Local energies for the four-state quantum Potts model on a star with three arms

The bonds ⟨ij⟩ are 1–2, 1–3, 1–4. Each site has one of four colours. A bond with equal colours has energy J, and each change of one site's colour has amplitude −h. Enclose the lowest eigenvalue E₀ for
  J = −3; h = 1 on site 1 and 3 elsewhere

Bounds are rounded outwards (lower ones down, upper ones up). Percentages come from the rounded numbers as printed.

No off-diagonal element is positive, so by Perron–Frobenius some ground state is nonnegative and has every symmetry. Up to the site permutations (2 3 4) and (2 3), and renaming the colours, the amplitudes (with their weights) are ψ₁ on AAAA (4), ψ₂ on AAAB (36), ψ₃ on AABB (36), ψ₄ on AABC (72), ψ₅ on ABBB (12), ψ₆ on ABBC (72), ψ₇ on ABCD (24). The weight w counts the configurations that share an amplitude. H is symmetric for the squared norm Σ wψ², and ⟨H⟩ = Σ wψ(Hψ)/Σ wψ². On the amplitudes, H acts as
  (Hψ)₁ = −9ψ₁ − 27ψ₂ − 3ψ₅
  (Hψ)₂ = −3ψ₁ − 12ψ₂ − 7ψ₃ − 12ψ₄ − 2ψ₆
  (Hψ)₃ = −7ψ₂ − 3ψ₃ − 12ψ₄ − 3ψ₅ − 8ψ₆
  (Hψ)₄ = −6ψ₂ − 6ψ₃ − 11ψ₄ − 6ψ₆ − 4ψ₇
  (Hψ)₅ = −ψ₁ − 9ψ₃ − 2ψ₅ − 18ψ₆
  (Hψ)₆ = −ψ₂ − 4ψ₃ − 6ψ₄ − 3ψ₅ − 10ψ₆ − 6ψ₇
  (Hψ)₇ = −12ψ₄ − 18ψ₆
The row sums are −39, −36, −33, −33, −30, −30, −30, so E₀ ≥ −39 (Gershgorin).

For any positive ψ, the lowest level is a weighted average of the entry-by-entry ratios Hψ/ψ, as the overlap of ψ with that nonnegative ground state shows. So the least ratio is a lower bound (Barta), while ⟨H⟩ is an upper bound. ψ = (6, 5, 4, 4, 3, 3, 3) gives Hψ = (−198, −160, −128, −128, −102, −102, −102), with ratios −33, −32, −32, −32, −34, −34, −34. The least gives E₀ ≥ −34, and ⟨H⟩ = (−4752 − 28800 − 18432 − 36864 − 3672 − 22032 − 7344)/(144 + 900 + 576 + 1152 + 108 + 648 + 216) = −1693/52 ≤ −32.5576.

ψ = (17, 14, 11, 11, 9, 9, 9) gives Hψ = (−558, −446, −362, −361, −296, −295, −294), with ratios of about −32.82, −31.86, −32.91, −32.82, −32.89, −32.78, −32.67. The least gives E₀ ≥ −362/11 ≥ −32.9091, and ⟨H⟩ = (−37944 − 224784 − 143352 − 285912 − 31968 − 191160 − 63504)/(1156 + 7056 + 4356 + 8712 + 972 + 5832 + 1944) ≤ −32.5903.

ψ = (69, 56, 46, 46, 39, 38, 38) gives Hψ = (−2250, −1829, −1503, −1498, −1245, −1241, −1236), with ratios of about −32.61, −32.66, −32.67, −32.57, −31.92, −32.66, −32.53. The least gives E₀ ≥ −1503/46 ≥ −32.6740, and ⟨H⟩ = (−621000 − 3687264 − 2488968 − 4961376 − 582660 − 3395376 − 1127232)/(19044 + 112896 + 76176 + 152352 + 18252 + 103968 + 34656) ≤ −32.5970.

Hence −32.6740 ≤ E₀ ≤ −32.5970, a gap of 0.33% of the trial energy's depth below the best unsymmetrized configuration (at −9). Numerically (uncertified) E₀ ≈ −32.5976, so the lower bound has over 99% of the slack.